Ising chain, with J₁, J₃, K and h

An infinite chain has spins σ = ±1. The energy is the sum over i of w = J₁σᵢ₋₁σᵢ + J₃σᵢ₋₃σᵢ + Kσᵢ₋₄σᵢ₋₂σᵢ − hσᵢ. Bound the least energy per site, E₀, over all sequences, for (J₁, J₃, K, h) = (−8, 7, −1, 1), (−6, 6, 3, 4) and (2, 1, 2, 5).

A sequence is a walk v → v′ on 16 states, the last four symbols, and w(x) is the cost of appending x. For any function u, u(v′) − u(v) telescopes, so E₀ ≥ min [w + u(v′) − u(v)] over all steps. Any cycle's mean cost is an upper bound, and the best u reaches the minimum mean cycle.

For (−8, 7, −1, 1), no step is cheaper than appending + to +−++, so E₀ ≥ −8 − 7 − 1 − 1 = −17. Howard's policy iteration chooses one step p from each state, at first the cheapest. It keeps the best cycle, reroutes the states that miss it, and solves u(v) = w − (cycle mean) + u(v′) along p. The next round takes the steps of least w + u(v′). The table gives each round's p, after rerouting, and its u.

v | w(+) | w(−) | p₁ | u₁ | p₂ | u₂ | p₃ | u₃ | p₄ | u₄
++++ | −3 | 3 | + | 0 | − | 4/3 | − | 38/3 | − | 38/3
+++− | 13 | −13 | − | −42 | − | −22/3 | − | 0 | − | 0
++−+ | −1 | 1 | + | −10 | + | 18 | − | 80/3 | + | 12
++−− | 15 | −15 | − | −32 | − | 0 | − | 10/3 | − | 10/3
+−++ | −17 | 17 | + | −12 | − | 40/3 | + | 10/3 | + | 10/3
+−+− | −1 | 1 | + | −10 | − | 26/3 | − | 16 | − | 16
+−−+ | −15 | 15 | + | −22 | + | 2 | + | 0 | + | 0
+−−− | 1 | −1 | − | −20 | − | 28/3 | + | 26/3 | + | 26/3
−+++ | −1 | 1 | + | 2 | − | −2/3 | − | 32/3 | − | 32/3
−++− | 15 | −15 | − | −44 | − | −28/3 | − | −2 | − | −2
−+−+ | −3 | 3 | + | −12 | + | 16 | + | 10 | + | 10
−+−− | 13 | −13 | − | −30 | − | 2 | − | 16/3 | − | 16/3
−−++ | −15 | 15 | + | −10 | − | 34/3 | + | 16/3 | + | 16/3
−−+− | 1 | −1 | − | −28 | − | 20/3 | − | 14 | − | 14
−−−+ | −17 | 17 | + | −24 | + | 0 | + | −2 | + | −2
−−−− | −1 | 1 | + | −22 | + | 14/3 | + | 20/3 | + | 20/3

Gaps are relative to the full range of the energy per site, from the minimum to the maximum mean cycle, 20.
Round 1: repeating (+) gives E₀ ≤ −3. The worst step, −+++ → +++−, gives E₀ ≥ 1 − 42 − 2 = −43, a gap of 200%.
Round 2: repeating (−−++−−) gives E₀ ≤ −17/3. The worst step, +−++ → −+++, gives E₀ ≥ −17 − 2/3 − 40/3 = −31, a gap of 127%.
Round 3: repeating (−−+++−) gives E₀ ≤ −29/3. The worst step, ++−+ → +−++, gives E₀ ≥ −1 + 10/3 − 80/3 = −73/3, a gap of 73%.
Round 4: repeating (−−+++−) gives E₀ ≤ −29/3. Take u = u₄. Then no excess Δ = w + u(v′) − u(v) + 29/3 is negative:

v | u | Δ(+) | Δ(−)
++++ | 38/3 | 20/3 | 0
+++− | 0 | 104/3 | 0
++−+ | 12 | 0 | 44/3
++−− | 10/3 | 64/3 | 0
+−++ | 10/3 | 0 | 64/3
+−+− | 16 | 8/3 | 0
+−−+ | 0 | 0 | 116/3
+−−− | 26/3 | 0 | 20/3
−+++ | 32/3 | 32/3 | 0
−++− | −2 | 116/3 | 0
−+−+ | 10 | 0 | 56/3
−+−− | 16/3 | 52/3 | 0
−−++ | 16/3 | 0 | 52/3
−−+− | 14 | 20/3 | 0
−−−+ | −2 | 0 | 128/3
−−−− | 20/3 | 0 | 32/3

Δ vanishes along +−−− → −−−+ → −−++ → −+++ → +++− → ++−− → +−−−, which repeats (+++−−−), so E₀ = (J₁ − 3J₃)/3 = −29/3. No other cycle ties. A cheapest fault, …(+++−−−) −+++−−− (+++−−−)…, pays 20/3 on +−−− → −−−−. Now vary K alone. As E₀ is concave, certificates at the crossings and limits (not shown) prove the whole table.

a ground state | E₀ | range
(++−−−−) | (3K − 14)/3 | K ≤ −19/3
(+++−−−−) | (3K − 58)/7 | −19/3 ≤ K ≤ −29/9
(+++−−−) | −29/3 | −29/9 ≤ K ≤ 23/9
(++++−−−) | (−60 − 3K)/7 | 23/9 ≤ K ≤ 17/3
(++++−−) | (−16 − 3K)/3 | K ≥ 17/3

For (−6, 6, 3, 4), no step is cheaper than appending + to +−−+, so E₀ ≥ −6 − 6 − 3 − 4 = −19.

v | w(+) | w(−) | p₁ | u₁ | p₂ | u₂ | p₃ | u₃ | p₄ | u₄
++++ | −1 | 1 | + | 0 | − | −28/5 | − | 0 | − | 0
+++− | 11 | −11 | − | −56 | − | −44/5 | − | −68/7 | − | −68/7
++−+ | −7 | 7 | + | −24 | + | 38/5 | − | 12 | + | −6/7
++−− | 5 | −5 | − | −46 | − | 0 | − | −52/7 | − | −52/7
+−++ | −13 | 13 | + | −18 | − | 62/5 | + | −18/7 | + | −18/7
+−+− | −1 | 1 | + | −18 | − | −14/5 | − | −26/7 | − | −26/7
+−−+ | −19 | 19 | + | −42 | + | 8/5 | + | −132/7 | + | −132/7
+−−− | −7 | 7 | + | −42 | + | 14/5 | + | −78/7 | + | −78/7
−+++ | −7 | 7 | + | −6 | − | 2/5 | + | 12/7 | + | 12/7
−++− | 5 | −5 | − | −50 | − | −14/5 | − | −26/7 | − | −26/7
−+−+ | −1 | 1 | + | −18 | + | 68/5 | − | 6 | + | 36/7
−+−− | 11 | −11 | − | −52 | − | −6 | − | −94/7 | − | −94/7
−−++ | −19 | 19 | + | −24 | − | 92/5 | + | −60/7 | + | −60/7
−−+− | −7 | 7 | + | −24 | − | 16/5 | − | 16/7 | − | 16/7
−−−+ | −13 | 13 | + | −36 | + | 38/5 | + | −90/7 | + | −90/7
−−−− | −1 | 1 | + | −36 | + | 44/5 | + | −36/7 | + | −36/7

Gaps are relative to the full range, 442/21.
Round 1: repeating (+) gives E₀ ≤ −1. The worst step, ++++ → +++−, gives E₀ ≥ 1 − 56 = −55, a gap of 257%.
Round 2: repeating (−++−−) gives E₀ ≤ −11/5. The worst step, −−++ → −+++, gives E₀ ≥ −19 + 2/5 − 92/5 = −37, a gap of 165%.
Round 3: repeating (−−−++++) gives E₀ ≤ −61/7. The worst step, ++−+ → +−++, gives E₀ ≥ −7 − 18/7 − 12 = −151/7, a gap of 61%.
Round 4: repeating (−−−++++) gives E₀ ≤ −61/7. Take u = u₄. Then no excess Δ = w + u(v′) − u(v) + 61/7 is negative:

v | u | Δ(+) | Δ(−)
++++ | 0 | 54/7 | 0
+++− | −68/7 | 200/7 | 0
++−+ | −6/7 | 0 | 90/7
++−− | −52/7 | 16/7 | 0
+−++ | −18/7 | 0 | 144/7
+−+− | −26/7 | 116/7 | 0
+−−+ | −132/7 | 0 | 342/7
+−−− | −78/7 | 0 | 152/7
−+++ | 12/7 | 0 | 30/7
−++− | −26/7 | 116/7 | 0
−+−+ | 36/7 | 0 | 6/7
−+−− | −94/7 | 100/7 | 0
−−++ | −60/7 | 0 | 228/7
−−+− | 16/7 | 32/7 | 0
−−−+ | −90/7 | 0 | 258/7
−−−− | −36/7 | 0 | 68/7

Δ vanishes along +−−− → −−−+ → −−++ → −+++ → ++++ → +++− → ++−− → +−−−, which repeats (++++−−−), so E₀ = (3J₁ − 5J₃ − 3K − h)/7 = −61/7. No other cycle ties. A cheapest fault, …(++++−−−) ++++−−++++−−− (++++−−−)…, pays 16/7 on ++−− → +−−+. Now vary J₃ alone.

a ground state | E₀ | range
(+) | J₃ − 7 | J₃ ≤ 1/2
(++++−−) | (−19 − J₃)/3 | 1/2 ≤ J₃ ≤ 5
(++++−−−) | (−31 − 5J₃)/7 | 5 ≤ J₃ ≤ 17/2
(+++−−−) | −2 − J₃ | J₃ ≥ 17/2

For (2, 1, 2, 5), no step is cheaper than appending + to +−−−, so E₀ ≥ −2 − 1 − 2 − 5 = −10.

v | w(+) | w(−) | p₁ | u₁ | p₂ | u₂ | p₃ | u₃ | p₄ | u₄ | p₅ | u₅
++++ | 0 | 0 | + | 0 | − | 8 | − | 8/3 | − | 8/3 | − | 8/3
+++− | −4 | 4 | + | −14 | − | 14/3 | + | −2/3 | + | −2/3 | + | −2/3
++−+ | −4 | 4 | + | −10 | + | 0 | + | 0 | + | 0 | + | 0
++−− | −8 | 8 | + | −24 | + | −8/3 | + | −8/3 | + | −8 | + | −8
+−++ | −2 | 2 | + | −6 | − | 2/3 | − | 2/3 | − | 2/3 | − | 2/3
+−+− | −6 | 6 | + | −12 | − | 32/3 | − | 32/3 | + | 4/3 | + | 4/3
+−−+ | −6 | 6 | + | −16 | + | 2 | + | 2 | + | −10/3 | + | −10/3
+−−− | −10 | 10 | + | −22 | + | 6 | + | −2/3 | + | −4 | + | −6
−+++ | −4 | 4 | + | −4 | − | 12 | + | 2 | + | 2 | + | 2
−++− | −8 | 8 | + | −18 | + | −14/3 | + | −14/3 | + | −14/3 | + | −14/3
−+−+ | 0 | 0 | + | −6 | − | 14 | + | 4 | + | 4 | + | 4
−+−− | −4 | 4 | + | −20 | + | 4/3 | + | 4/3 | + | −4 | + | −4
−−++ | −6 | 6 | + | −10 | − | 14/3 | − | 14/3 | + | −2/3 | + | −2/3
−−+− | −10 | 10 | + | −16 | + | 22/3 | + | −8/3 | + | −8/3 | + | −8/3
−−−+ | −2 | 2 | + | −12 | − | 38/3 | + | 6 | − | 8/3 | + | 2/3
−−−− | −6 | 6 | + | −18 | + | 10 | + | 10/3 | + | 0 | + | −2

Gaps are relative to the full range, 28/3.
Round 1: repeating (+) gives E₀ ≤ 0. The worst step, ++++ → +++−, gives E₀ ≥ −14, a gap of 150%.
Round 2: repeating (+−+) gives E₀ ≤ −10/3. The worst step, −+−+ → +−++, gives E₀ ≥ 2/3 − 14 = −40/3, a gap of 107%.
Round 3: repeating (+−+) gives E₀ ≤ −10/3. The worst step, +−+− → −+−+, gives E₀ ≥ −6 + 4 − 32/3 = −38/3, a gap of 100%.
Round 4: repeating (+−+) gives E₀ ≤ −10/3. The worst step, −−−+ → −−++, gives E₀ ≥ −2 − 2/3 − 8/3 = −16/3, a gap of 21%.
Round 5: repeating (+−+) gives E₀ ≤ −10/3. Take u = u₅. Then no excess Δ = w + u(v′) − u(v) + 10/3 is negative:

v | u | Δ(+) | Δ(−)
++++ | 8/3 | 10/3 | 0
+++− | −2/3 | 0 | 0
++−+ | 0 | 0 | 26/3
++−− | −8 | 0 | 40/3
+−++ | 2/3 | 8/3 | 0
+−+− | 4/3 | 0 | 4
+−−+ | −10/3 | 0 | 10
+−−− | −6 | 0 | 52/3
−+++ | 2 | 0 | 14/3
−++− | −14/3 | 0 | 8
−+−+ | 4 | 0 | 2/3
−+−− | −4 | 0 | 16/3
−−++ | −2/3 | 0 | 16/3
−−+− | −8/3 | 0 | 12
−−−+ | 2/3 | 0 | 2
−−−− | −2 | 0 | 28/3

Δ vanishes along −++− → ++−+ → +−++ → −++−, which repeats (++−), so E₀ = (3J₃ − J₁ − 3K − h)/3 = −10/3. The only other such cycle, (++++−−), shares no state with it, so there is no residual entropy. Now vary h ≥ 0 alone.

a ground state | E₀ | range
(+−) | −3 | 0 ≤ h ≤ 4
(++−) | (−5 − h)/3 | 4 ≤ h ≤ 7
(++++−) | (1 − 3h)/5 | 7 ≤ h ≤ 12
(+) | 5 − h | h ≥ 12